Two electrons in an oblate quantum dot

Two electrons in a trap with frequencies 1, 1 and 1.8 have the relative Hamiltonian H = p² + ¼[x² + y² + 3.24z²] + λ/r on ℝ³, in oscillator units, with λ = 4. E₁ ≤ E₂ ≤ … are its triplet levels that are odd in z, with angular momentum 2 about that axis.

Bounds, including ρ, are rounded outwards (lower ones down, upper ones up). Gaps come from the printed numbers.

At λ = 0, the levels 1.8(i + ½) + (j + 1), with i odd and j = 2, 4, …, begin with 5.7 at (1, 2), 7.7 at (1, 4), 9.3 at (3, 2), 9.7 at (1, 6) and 11.3 at (3, 4). The tangent 4/r ≥ 6/2.99 − 2r²/2.99³ takes 0.29928 off each squared trap frequency, leaving modes 1.7149 and 0.8371. So E₁ ≥ 7.090 from 2.0067 + 1.5 × 1.7149 + 3 × 0.8371 and E₂ ≥ 8.764 from 2.0067 + 1.5 × 1.7149 + 5 × 0.8371.

Trial functions are rᵏ Y(l, m = 2) exp(−0.325r²), with θ the angle from the z axis and |l| ≤ k ≤ D. H sends rᵏ to [l(l + 1) − k(k + 1)]rᵏ⁻² + λrᵏ⁻¹ + (1.3k + 1.95)rᵏ + (−0.1725 + 0.56 cos²θ)rᵏ⁺², and between l = 3, 5 and 7, cos²θ has diagonal 1/3, 17/39, 103/221 and couplings √(4/99) and √(96/1859).

Levels rise with λ, and if Eₙ₊₁ ≥ ρ, a state with mean η < ρ and variance σ² proves Eₙ ≥ η − σ²/(ρ − η). So start from E₅ ≥ 11.3, and raise λ while the Ritz value of E₄ (D = 28) stays under that.
λ | Ritz values just below η | η − σ²/(ρ − η) | from here on
4 | 7.22, 9.08, 10.65 | 10.9883 − (5.6×10⁻¹¹)/(11.3 − 10.9883) | E₄ ≥ 10.988

At λ = 4, take ρ = 10.988. On the lowest three Ritz vectors, each negative eigenvalue μ of H − ρ against (H − ρ)² gives one of Lehmann's lower bounds ρ + 1/μ, from E₃ down. E₁'s gap is relative to its Coulomb shift 1.52.
D | functions | E₃ | E₂ | E₁ | σ² for E₁ | gap | time
6 | 6 | [8.89, 11.09] | [7.22, 9.43] | ≤ 7.259 | 0.20 | – | 7 ms
8 | 12 | [9.80, 10.72] | [8.91, 9.15] | [7.2105, 7.2203] | 0.027 | 0.64% | 10 ms
12 | 30 | [10.641, 10.655] | [9.0792, 9.0829] | [7.216625, 7.216667] | 0.00016 | 0.0028% | 20 ms
16 | 56 | [10.654117, 10.654173] | [9.082209, 9.082230] | [7.21665512, 7.21665524] | 4.2×10⁻⁷ | 7.9×10⁻⁶% | 40 ms
24 | 132 | [10.654171471, 10.654171472] | [9.082227097, 9.082227098] | [7.216655211, 7.216655212] | 1.1×10⁻¹² | 6.6×10⁻⁸% | 80 ms
For E₁ alone, ρ = 8.764 would have served too. E₁'s trial state has weights 0.8780, 0.1132, 0.0083, 0.0005 in l = 3, 5, 7, 9, and under 0.0001 in each other l.